Closing an energy window from both sides: the valence electrons of the triplet [N]O with its N–O bond stretched to 2.65 Å

The triplet HNO (SMILES [N]O), with its N–O bond stretched from 1.30 to 2.65 Å. It lies in the xy plane. Bond lengths in Å: O–H 0.97. We keep 12 electrons in 9 atom-centred combinations of ROHF/6-31G orbitals of the triplet, and freeze the other 4. They are 1 = sp(O→H), 2 = s(H), 3 = s(N), 4 = sp(O), 5 = p(N→O), 6 = p(O→N), 7 = pz(O), 8 = p(N), 9 = pz(N).

H = Σ h_pq E_pq + ½ Σ (pq|rs)(E_pq E_rs − δ_qr E_ps), where E_pq = a_p†a_q + b_p†b_q, and a and b annihilate up and down electrons. Our bounds are for this finite model, defined by these rounded integrals, with h_pq = h_qp, (pq|rs) = (qp|rs) = (rs|pq) and all others zero. Repulsion integrals under 5 were replaced by their mean field. All energies are in millihartree.
h11 = −6130, h22 = −3807, h33 = −4780, h44 = −5986, h55 = −4395, h66 = −5573, h77 = −5580, h88 = −4345, h99 = −4345, h12 = −388, h13 = 7, h14 = −332, h15 = 8, h16 = −34, h18 = −4, h23 = −13, h24 = −278, h25 = −16, h26 = −48, h28 = 1, h34 = −5, h35 = −226, h36 = 21, h38 = 13, h45 = 3, h46 = −132, h48 = 6, h56 = 124, h58 = −1, h68 = 1, h79 = −7
(11|11) = 1046, (11|22) = 536, (11|33) = 190, (11|44) = 714, (11|55) = 208, (11|66) = 759, (11|77) = 779, (11|88) = 191, (11|99) = 191, (22|22) = 781, (22|33) = 161, (22|44) = 372, (22|55) = 172, (22|66) = 414, (22|77) = 420, (22|88) = 162, (22|99) = 161, (33|33) = 696, (33|44) = 197, (33|55) = 663, (33|66) = 210, (33|77) = 192, (33|88) = 686, (33|99) = 687, (44|44) = 873, (44|55) = 216, (44|66) = 720, (44|77) = 738, (44|88) = 198, (44|99) = 197, (55|55) = 690, (55|66) = 232, (55|77) = 210, (55|88) = 638, (55|99) = 638, (66|66) = 749, (66|77) = 687, (66|88) = 210, (66|99) = 210, (77|77) = 780, (77|88) = 193, (77|99) = 193, (88|88) = 733, (88|99) = 658, (99|99) = 733
(12|12) = 18, (14|14) = 56, (16|16) = 71, (17|17) = 75, (24|24) = 15, (26|26) = 7, (27|27) = 7, (35|35) = 134, (38|38) = 140, (39|39) = 141, (46|46) = 119, (47|47) = 124, (58|58) = 36, (59|59) = 36, (67|67) = 38, (89|89) = 37
(11|14) = 77, (11|24) = 5, (11|35) = 28, (11|36) = −8, (11|46) = −6, (11|56) = −20, (22|12) = 44, (22|14) = 41, (22|16) = −5, (22|24) = −57, (22|25) = −8, (22|26) = −14, (22|35) = 20, (22|46) = −10, (33|16) = 7, (33|24) = 5, (33|26) = 9, (33|35) = −15, (33|45) = −6, (33|46) = 23, (33|56) = −17, (44|12) = −32, (44|14) = −49, (44|16) = −18, (44|24) = 50, (44|26) = 7, (44|35) = 30, (44|36) = −7, (44|38) = −6, (44|46) = −11, (44|56) = −16, (55|16) = 8, (55|24) = 6, (55|26) = 10, (55|35) = 18, (55|45) = −6, (55|46) = 28, (55|56) = −16, (66|12) = −14, (66|14) = 29, (66|16) = 5, (66|24) = 23, (66|26) = 7, (66|35) = 34, (66|36) = −7, (66|46) = 16, (66|56) = −15, (77|12) = −15, (77|14) = 32, (77|24) = 24, (77|26) = 5, (77|35) = 29, (77|36) = −7, (77|56) = −15, (88|16) = 6, (88|24) = 5, (88|26) = 9, (88|45) = −6, (88|46) = 22, (88|56) = −17, (99|16) = 6, (99|24) = 5, (99|26) = 9, (99|45) = −6, (99|46) = 22, (99|56) = −17
(12|14) = 9, (12|24) = −7, (14|24) = −16, (14|46) = −11, (16|26) = 5, (16|46) = 49, (17|47) = 52, (26|46) = 12, (27|47) = 11, (35|36) = −5, (35|46) = 7, (38|58) = 7, (39|59) = 7, (47|67) = 7

We want a narrow window on the energy E of the lowest triplet. Is the lower bound or the trial state more at fault? The variational 2-RDM (two-electron reduced density matrix) lower bound, or bootstrap, is a semidefinite program. Its unknowns are the one- and two-body moments (expectation values), and it minimizes ⟨H⟩ under conditions that the true state meets. The moments that it finds, the minimizer, need not be those of any state. They can be taken real, and averaged over spin rotations and the changes of orbitals' signs that leave H unchanged. For an open shell, averaging over rotations makes the program smaller but the bound weaker. We start with the sum rules ⟨N⟩ = 12, ⟨E_pq N⟩ = 12⟨E_pq⟩ and ⟨S²⟩ = 2, and with ⟨O†O⟩ ≥ 0 for every O that removes two electrons (the P condition), adds two (Q) or moves one (G). At each step we try further conditions, going on to larger ones, up to a limit, if none gains much. We shortlist them by their results, and from that list keep the cheapest that gains at least two thirds as much as the best. We then try some larger trial states, and take the smallest that would gain more than that condition did. As if full CI were out of reach, we allow at most 2891 coefficients.

For orbital 1, say, α1 = a1†a1, β1 = b1†b1, α1′ = 1 − α1, n1 = E11, m1 = 2 − n1, q1 = n1 − 1, S1 is its spin, and z1 and s1 project on zero and single occupation. A configuration lists the number of electrons in each orbital. The upper bound comes from a cheap configuration-interaction (CI) trial state, here CI with a fixed number of electrons in each group of orbitals (2 in {1,2}, 3 in {3,8}, 2 in {4}, 2 in {5,6}, 3 in {7,9}), at −36008.182. Its main configurations, with their weights rounded down, are 112211211 50.8%, 202211211 39.9%, 022211211 6.9%, 112202211 0.82%, 202202211 0.58%, 202220211 0.42%. We pair the orbitals whose charges are most anticorrelated in the minimizer, and later add configurations in order of their gains in perturbation theory. Numbers are computed in floating point unless they are called proved. Proved bounds are rounded outwards. Unproved energies and gains can be off by 1 in their last digit, as we round them so that they add up. Working uses the printed numbers, an expectation value given without working uses the unrounded moments, and a 0 may be a small number rounded.

Step 1. P, Q and G give −36026.411, which leaves a gap of 18.229. We show a few of the moments, rounded, in units of 10⁻⁴. We mostly pick ones that differ a lot from the trial state's, or that a test below depends on.
moment | meaning | trial state | minimizer
s5 | p(N→O) singly occupied | 9772 | 9664
z3 | s(N) empty | 0 | 12
S3·S9 | spin correlation of s(N) and pz(N) | 0 | 10
S5·S6 | spin correlation of p(N→O) and p(O→N) | −4630 | −6772
S6·S8 | spin correlation of p(O→N) and p(N) | −3749 | −2586
E24 | an electron from sp(O) to s(H) | 0 | 68
E65 | an electron from p(N→O) to p(O→N) | 2474 | 3122
Against the trial state, the minimizer changes the terms of H that move no electrons by +7.68. Among the others, it saves most on moving an electron from p(N→O) to p(O→N) (−6.54), then an electron from sp(O) to s(H) (−5.51), then an electron from sp(O) to p(O→N) (−5.21).

Erdahl's T1 condition is ⟨O†O + OO†⟩ ≥ 0 for any sum O of products of three annihilators. The three-body terms cancel. T2 is like T1, but for products of a creator followed by two annihilators. The negative eigenvalues of the whole T1 matrix, over spin orbitals, add up to −3913 in those units, with most weight on products of the orbitals 568 (28%), 569 (27%), 126 (5%) and 125 (5%). Those of T2 add up to −23215, led by 5†56 (10%), 6†56 (9%), 5†58 (7%) and 5†59 (7%).

To find the numbered tests, we scan thousands of simple inequalities at the minimizer, and pick a few that it breaks, favouring short ones with a large estimated gain.

(1) The spin of pz(N) can couple to s(N) only while that holds one electron, and S3·S9 is −¾ in a singlet and ¼ in a triplet. So S3·S9 ≤ ¼ s3.
⟨¼ s3 − S3·S9⟩ = ¼(23) − 10 = −4.25, which is impossible. The trial state gives 0.

(2) W = 3 S5·S6 − 5 S5·S9 vanishes unless p(N→O) has an unpaired electron. If only orbital 6 has one too, W ≥ −9/4, and if only 9 has, W ≥ −5/4. If both have, W is −½ in the quartet and −3 or 4 in the doublets. So W ≥ −3 s5.
⟨3 s5 + 3 S5·S6 − 5 S5·S9⟩ = 3(9664) + 3(−6772) − 5(2364) = −3144, which is impossible. The trial state gives 3360. Mixing in 3144/6504 ≈ 48% of the trial state would repair it, so alone it can close at most that much of the gap.

Braces limit O to some orbitals. Three sets in braces give the orbitals for each of O's three factors. Doublet or quartet limits O to that spin. We can ask that a few orbitals have a positive reduced density matrix, with only the electron numbers and spins that the other orbitals can complete. Its higher moments are new unknowns, shared with any other condition on those orbitals.
A condition's cost is its number of Lagrange multipliers: one for an equation or inequality, and r(r + 1)/2 for each spin block with r rows, which makes 10044 for P, Q and G. Its least eigenvalue is that of its matrix at the current minimizer, in the moments' units, with a row for each distinct product of operators. Its gain is the rise in the bound when we add it and solve again. A density matrix has a row for each allowed state. Higher moments are chosen to make the least eigenvalue as large as possible, even where kept conditions share them.
To search for good orbitals for a type of condition, we estimate the gains of many choices, solve with up to three of the most promising, and list the best. Other candidates may just take the orbitals of a numbered test. In all we solve with 11 conditions, and list 8.
condition | cost | least eigenvalue | gain
(1) alone | 1 | – | 0.040
(2) alone | 1 | – | 0.609
quartet T2 on {5,6,8} | 45 | −393 | 0.281
(1) for every choice of orbitals | 72 | – | 0.130
density matrix of {5,6,9} | 104 | −65 | 1.343
T1 on {5,6}{5,9}{4,6,8} | 218 | −529 | 1.954
quartet T1 on {1,2,3,4,5,6,9} | 630 | −75 | 0.489
quartet T2 on {2,4,5,6}†{1,5,6}{2,4,5,6} | 666 | −75 | 0.876
We keep the density matrix of {5,6,9}, and the gap falls to 16.886.

We can also lower the upper bound. The trial state has 100 coefficients, one for each spin-adapted configuration, and we try some with more.
trial state | coefficients | fall in energy
the same CI with 122111211, 212210211 and 212111211 added | 121 | 3.072
the same CI with 122111211, 212210211, 212111211, 222011211, 222211011, 112112211, 202112211 and 111221211 added | 148 | 5.960
CI with at most two singly occupied orbitals | 756 | −559.018
CISD (up to two electrons moved from 112211211) | 1431 | 10.581
We move to the same CI with 122111211, 212210211 and 212111211 added, at −36011.254, and the gap falls to 13.814.

Step 2.
moment | meaning | trial state | minimizer
z3 | s(N) empty | 0 | 11
S3·S8 | spin correlation of s(N) and p(N) | 0 | 9
S5·S6 | spin correlation of p(N→O) and p(O→N) | −4621 | −5225
S6·S8 | spin correlation of p(O→N) and p(N) | −3754 | −2619
E14 | an electron from sp(O) to sp(O→H) | −12 | 118

The negative eigenvalues of T1 add up to −2600, led by 568 (17%), 689 (10%), 125 (9%) and 126 (9%). Those of T2 add up to −11250, led by 8†56 (4%), 6†56 (4%), 6†58 (3%) and 5†58 (3%).

(3) The spin of p(N) can couple to s(N) only while that holds one electron. So S3·S8 ≤ ¼ s3.
⟨¼ s3 − S3·S8⟩ = ¼(25) − 9 = −2.75, which is impossible. The trial state gives 0.

(4) This tests the spins and occupations of p(N→O), p(O→N) and p(N) with the T2 operators u = E85a6 and v = E86a5, writing (u,v) for ⟨u†v + vu†⟩.
(u,u) = ⟨½ + ½ q5q6 − ½ q5q8 − ½ q6q8 − 2 S5·S8⟩ = 5000 + ½(−283) − ½(−6) − ½(22) − 2(2383) = 84.5
(v,v) = ⟨½ + ½ q5q6 − ½ q5q8 − ½ q6q8 − 2 S6·S8⟩ = 5000 + ½(−283) − ½(−6) − ½(22) − 2(−2619) = 10088.5
(u,v) = ⟨−¼ − ¼ q5q6 + ¼ q5q8 + ¼ q6q8 − S5·S6 + S5·S8 + S6·S8⟩ = −2500 − ¼(−283) + ¼(−6) + ¼(22) − (−5225) + 2383 + (−2619) ≈ 2564
For O = 6u − v, (O,O) = 36(84.5) + 10088.5 − 12(2564) = −17637.5, which is impossible. The trial state gives 4384.

We solve with 11 conditions, and list 7.
condition | cost | least eigenvalue | gain
(4) with any coefficients | 3 | −534 | 0.497
density matrix of {3,8} | 15 | −1.4 | 0.030
T1 on {1,6}{2,5}{1,5,6} | 115 | −72 | 0.808
T1 on {5,6}{5,9}{4,6,8} | 218 | −212 | 0.680
quartet T2 on {1,2,5,6} | 300 | −84 | 1.014
T2 on {1,2,6} | 423 | −45 | 0.783
quartet T2 on {2,4,5,6}†{1,2}{2,3,4,5,6,8} | 990 | −92 | 1.269
We keep quartet T2 on {1,2,5,6}, and the gap falls to 12.800.

trial state | coefficients | fall in energy
the same CI with 222011211, 122210211, 222211011, 112112211, 202112211, 111221211, 211211211 and 112121211 added | 169 | 3.862
CISD (up to two electrons moved from 112211211) | 1431 | 7.509
multireference CISD (up to two electrons moved from 112211211 or 202211211) | 1539 | 7.744
CISDT (up to three electrons moved from 112211211) | 2871 | 7.867
We move to the same CI with 222011211, 122210211, 222211011, 112112211, 202112211, 111221211, 211211211 and 112121211 added, at −36015.116, and the gap falls to 8.938.

Step 3.
moment | meaning | trial state | minimizer
S5·S6 | spin correlation of p(N→O) and p(O→N) | −4584 | −5253
S6·S8 | spin correlation of p(O→N) and p(N) | −3762 | −2710
S6·S9 | spin correlation of p(O→N) and pz(N) | −3761 | −4169
E64 | an electron from sp(O) to p(O→N) | 422 | 879
E65 | an electron from p(N→O) to p(O→N) | 2356 | 2745
Against the trial state, the minimizer changes the terms of H that move no electrons by +6.43. Among the others, it saves most on moving an electron from p(N→O) to p(O→N) (−4.02), then an electron from sp(O) to p(O→N) (−2.93), then an electron from sp(O) to sp(O→H) (−2.54).

The negative eigenvalues of T1 add up to −1967, led by 568 (23%), 689 (13%), 125 (7%) and 126 (6%). Those of T2 add up to −10029, led by 6†56 (5%), 8†56 (5%), 5†68 (4%) and 5†58 (4%).

(5) The spin of p(O→N) can't pair fully with p(N→O), p(N) and pz(N) at once. They have spin j ≤ 3/2, and its product with a spin ½ is at least −(j + 1)/2. So S6·(S5 + S8 + S9) ≥ −(5/4) s6.
⟨(5/4) s6 + S5·S6 + S6·S8 + S6·S9⟩ = (5/4)(9489) + (−5253) + (−2710) + (−4169) ≈ −271, which is impossible. The trial state gives 78. So alone it can close at most 271/349 ≈ 78% of the gap.

(6) This tests the spins and occupations of p(N→O), p(O→N) and p(N) with the T1 operators u = a5a6b8, v = b5a6a8 and w = a1a5b8.
(u,u) = ⟨α5α6β8 + α5′α6′β8′⟩ = ⟨¼ + ¼ q5q6 + ¼ q5q8 + ¼ q6q8 + ⅓ S5·S6 − ⅓ S5·S8 − ⅓ S6·S8⟩ = 789
(v,v) = ⟨β5α6α8 + β5′α6′α8′⟩ = ⟨¼ + ¼ q5q6 + ¼ q5q8 + ¼ q6q8 − ⅓ S5·S6 − ⅓ S5·S8 + ⅓ S6·S8⟩ = 2485
(w,w) = ⟨α1α5β8 + α1′α5′β8′⟩ = ⟨¼ + ¼ q1q5 + ¼ q1q8 + ¼ q5q8 + ⅓ S1·S5 − ⅓ S1·S8 − ⅓ S5·S8⟩ = 1645
(u,v) = ⟨−a5†b8†b5a8⟩ = ⟨⅔ S5·S8⟩ = 1598
(u,w) = ⟨a6†a1 − a6†a1α5 − a6†a1β8⟩ = ⟨−⅙ E61q5 − ⅓ E61q8 + ⅙ E51E65 − ⅙ E81E68⟩ = 115
(v,w) = 0
For O = 11u − 7v − w, (O,O) = 121(789) + 49(2485) + 1645 − 154(1598) − 22(115) + 14(0) = −29743, which is impossible. The trial state gives 12157.

Three-positivity is ⟨O†O⟩ ≥ 0 for every O with terms of degree one and three, with the three-body moments as new unknowns.
We solve with 13 conditions, and list 9.
condition | cost | least eigenvalue | gain
(5) alone | 1 | – | 0.017
(6) with any coefficients | 6 | −177 | 0.494
T1 on {1,5,6,8} | 220 | −227 | 0.565
quartet T2 on {1,2,4,6} | 300 | −7.4 | 0.188
density matrix of {5,6,8,9} | 879 | −7.4 | 0.896
T1 on {1,6}{1,4,6,8}{2,4,5,6} | 885 | −227 | 1.054
quartet T2 on {2,4,5,6}†{1,2}{2,3,4,5,6,8} | 990 | −15 | 0.288
three-positivity on {1,2,6} | 1094 | −27 | 0.733
quartet T2 on {1,2,4,6}†{2,5,8}{1,3,4,6} | 1176 | −8.8 | 0.357
We keep the density matrix of {5,6,8,9}, and the gap falls to 8.042.

trial state | coefficients | fall in energy
the same CI with 022112211, 102212211 and 202121211 added | 178 | 1.139
the same CI with 022112211, 102212211, 202121211, 201221211, 121211211, 201212211, 021221211 and 110222211 added | 199 | 2.165
CISD (up to two electrons moved from 112211211) | 1431 | 3.647
multireference CISD (up to two electrons moved from 112211211 or 202211211) | 1539 | 3.882
We move to the same CI with 022112211, 102212211 and 202121211 added, at −36016.255, and the gap falls to 6.903.

Step 4.
moment | meaning | trial state | minimizer
q6 | excess electrons in p(O→N) | 107 | 328
q2q6 | excess electrons in s(H) times excess electrons in p(O→N) | −33 | −69
S1·S6 | spin correlation of sp(O→H) and p(O→N) | 240 | 387
E24 | an electron from sp(O) to s(H) | 52 | 108
E65 | an electron from p(N→O) to p(O→N) | 2314 | 2521

The negative eigenvalues of T1 add up to −1573, led by 125 (11%), 129 (10%), 126 (8%) and 128 (6%). Those of T2 add up to −6585, led by 6†12 (3%), 8†12 (3%), 9†12 (3%) and 2†29 (2%).

(7) This tests the spins and occupations of sp(O→H), s(H) and p(O→N) with the T1 operators u = a1a2b6, v = b1a2a6 and w = a1b2a6.
(u,u) = ⟨α1α2β6 + α1′α2′β6′⟩ = ⟨¼ + ¼ q1q2 + ¼ q1q6 + ¼ q2q6 + ⅓ S1·S2 − ⅓ S1·S6 − ⅓ S2·S6⟩ = 10
(v,v) = ⟨β1α2α6 + β1′α2′α6′⟩ = ⟨¼ + ¼ q1q2 + ¼ q1q6 + ¼ q2q6 − ⅓ S1·S2 − ⅓ S1·S6 + ⅓ S2·S6⟩ = 2393
(w,w) = ⟨α1β2α6 + α1′β2′α6′⟩ = ⟨¼ + ¼ q1q2 + ¼ q1q6 + ¼ q2q6 − ⅓ S1·S2 + ⅓ S1·S6 − ⅓ S2·S6⟩ = 2890
(u,v) = ⟨−a1†b6†b1a6⟩ = ⟨⅔ S1·S6⟩ = 258
(u,w) = ⟨−a2†b6†b2a6⟩ = ⟨⅔ S2·S6⟩ = −239
(v,w) = ⟨−a1†b2†b1a2⟩ = ⟨⅔ S1·S2⟩ = −2622
For O = 7u − 4v − 3w, (O,O) = 49(10) + 16(2393) + 9(2890) − 56(258) − 42(−239) + 24(−2622) = −2550, which is impossible. The trial state gives 894.

We solve with 9 conditions, and list 6.
condition | cost | least eigenvalue | gain
T1 on {1}{2}{6} | 4 | −35 | 0.218
density matrix of {1,2,6} | 104 | −4.6 | 0.773
quartet T1 on {1,2,4,6,8,9} | 210 | −33 | 0.031
T2 on {1,2,6} | 423 | −50 | 0.517
T1 on {1,6}{1,4,6,8}{2,4,5,6} | 885 | −50 | 0.505
quartet T2 on {1,2,4,5,6} | 1275 | −9.3 | 0.371
We keep the density matrix of {1,2,6}, and the gap falls to 6.130.

trial state | coefficients | fall in energy
the same CI with 012212211, 201221211 and 121211211 added | 193 | 1.105
CISD (up to two electrons moved from 112211211) | 1431 | 2.508
multireference CISD (up to two electrons moved from 112211211 or 202211211) | 1539 | 2.743
multireference CISD (up to two electrons moved from 112211211, 202211211 or 022211211) | 1647 | 2.819
We move to the same CI with 012212211, 201221211 and 121211211 added, at −36017.360, and the gap falls to 5.025.

Step 5.
moment | meaning | trial state | minimizer
m7 | holes in pz(O) | 8 | 236
q6 | excess electrons in p(O→N) | 172 | 466
S7·S8 | spin correlation of pz(O) and p(N) | 0 | −159
E65 | an electron from p(N→O) to p(O→N) | 2266 | 2497
E65E97 | electrons from p(N→O) to p(O→N) and from pz(O) to pz(N) | 108 | 1323
Against the trial state, the minimizer changes the terms of H that move no electrons by +4.57. Among the others, it saves most on moving an electron from p(N→O) to p(O→N) (−2.63), then an electron from sp(O) to sp(O→H) (−1.39), then a pair from s(N) to p(N→O) (−1.12).

The negative eigenvalues of T1 add up to −1650, led by 699 (8%), 125 (8%), 126 (6%) and 689 (6%). Those of T2 add up to −7113, led by 8†12 (3%), 5†99 (2%), 6†55 (2%) and 6†12 (2%).

T2′ extends T2 by letting each of its two squares add its own single annihilators, on any of the same orbitals, to O.
(8) This tests the amplitude for moving two electrons from p(N→O) and pz(O) to p(O→N) and pz(N) with the T2′ operators u = q9a5 and v = E79a6.
(u,u) = ⟨1 − s9⟩ = 10000 − 9985 = 15
(v,v) = ⟨½ − ½ q6 − ½ q9 + ½ q6m7 + ½ q6q9 + ½ m7q9 − 2 S7·S9⟩ = 5000 − ½(466) − ½(5) + ½(225) + ½(12) + ½(20) − 2(−24) = 4941
(u,v) = ⟨−½ E65E97⟩ = −½(1323) = −661.5
For O = 11u + v, (O,O) = 121(15) + 4941 + 22(−661.5) = −7797, which is impossible. The trial state gives 3964.

We solve with 18 conditions, and list 9. From a long list like this one we also drop some at random, but never the best of all.
condition | cost | least eigenvalue | gain
T2′ on {7,9}†{9}{5,6} | 146 | −25 | 0.073
T2 on {1,2,6} | 423 | 2.7 | 0.000
density matrix of {5,6,7,9} | 879 | −2.6 | 0.149
three-positivity on {1,2,4} | 1094 | −2.0 | 0.274
quartet T1 on {1,2,3,4,5,6,8,9} | 1596 | −35 | 0.130
T1 on {5,6}{2,3,4,5}{1,2,3,5,6,8} | 2106 | −50 | 0.347
T1 on {1,2,4,5,6,7} | 2695 | −35 | 0.659
T1 on {1,5,6}{1,2,8,9}{2,4,5,7,9} | 5380 | −78 | 0.352
quartet T2 on {1,2,3,4,6}†{1,3,4,5,6,8}{2,3,4,5,6,8} | 5565 | −35 | 0.467
The last addition has cut the gain of T2 on {1,2,6} from 0.517 to 0.000. We keep T1 on {1,2,4,5,6,7}, and the gap falls to 4.366.

trial state | coefficients | fall in energy
the same CI with 021221211, 201212211, 110222211, 212201211, 111212211, 122201211, 200222211 and 022121211 added | 221 | 1.204
CISD (up to two electrons moved from 112211211) | 1431 | 1.403
multireference CISD (up to two electrons moved from 112211211, 202211211 or 022211211) | 1647 | 1.714
CI with at most four singly occupied orbitals | 2646 | −111.423
We move to the same CI with 021221211, 201212211, 110222211, 212201211, 111212211, 122201211, 200222211 and 022121211 added, at −36018.564, and the gap falls to 3.162.

We stop here, at our limit of five steps.

These five additions cost 4082. Leaving out each addition in turn would lose 0.000, 0.134, 0.867, 0.254 and 0.659. So the density matrix of {5,6,9} could now be dropped. For comparison, with the last trial state, P, Q and G would leave 3.517 with all of T1 at a cost of 32490, or 0.842 with all of T2′ at a cost of 332028.

For the member of the multiplet with Sz = S, which S₊ annihilates, instead of the average over rotations, P, Q and G alone would cost 29151 and leave an energy gap of 3.725.

For the conditions that we kept, the Lagrange multipliers write H as a constant plus terms with nonnegative expectation values (a sum-of-squares certificate, too long to print). Rounding them and the trial state, checking in exact arithmetic and rounding the result outwards proves −36021.727 ≤ E ≤ −36018.563.
Evaluating the certificate in the trial state shows where the remaining gap is, rounded so as to add up: 0.048 in P, 0.907 in Q, 1.545 in G, 0.193 in quartet T2 on {1,2,5,6}, 0.037 in the density matrix of {5,6,8,9}, 0.098 in the density matrix of {1,2,6} and 0.334 in T1 on {1,2,4,5,6,7}. The other condition has under 0.001. Full CI, which is affordable here, gives −36019.123, so 0.559 of the gap is the trial state's own error.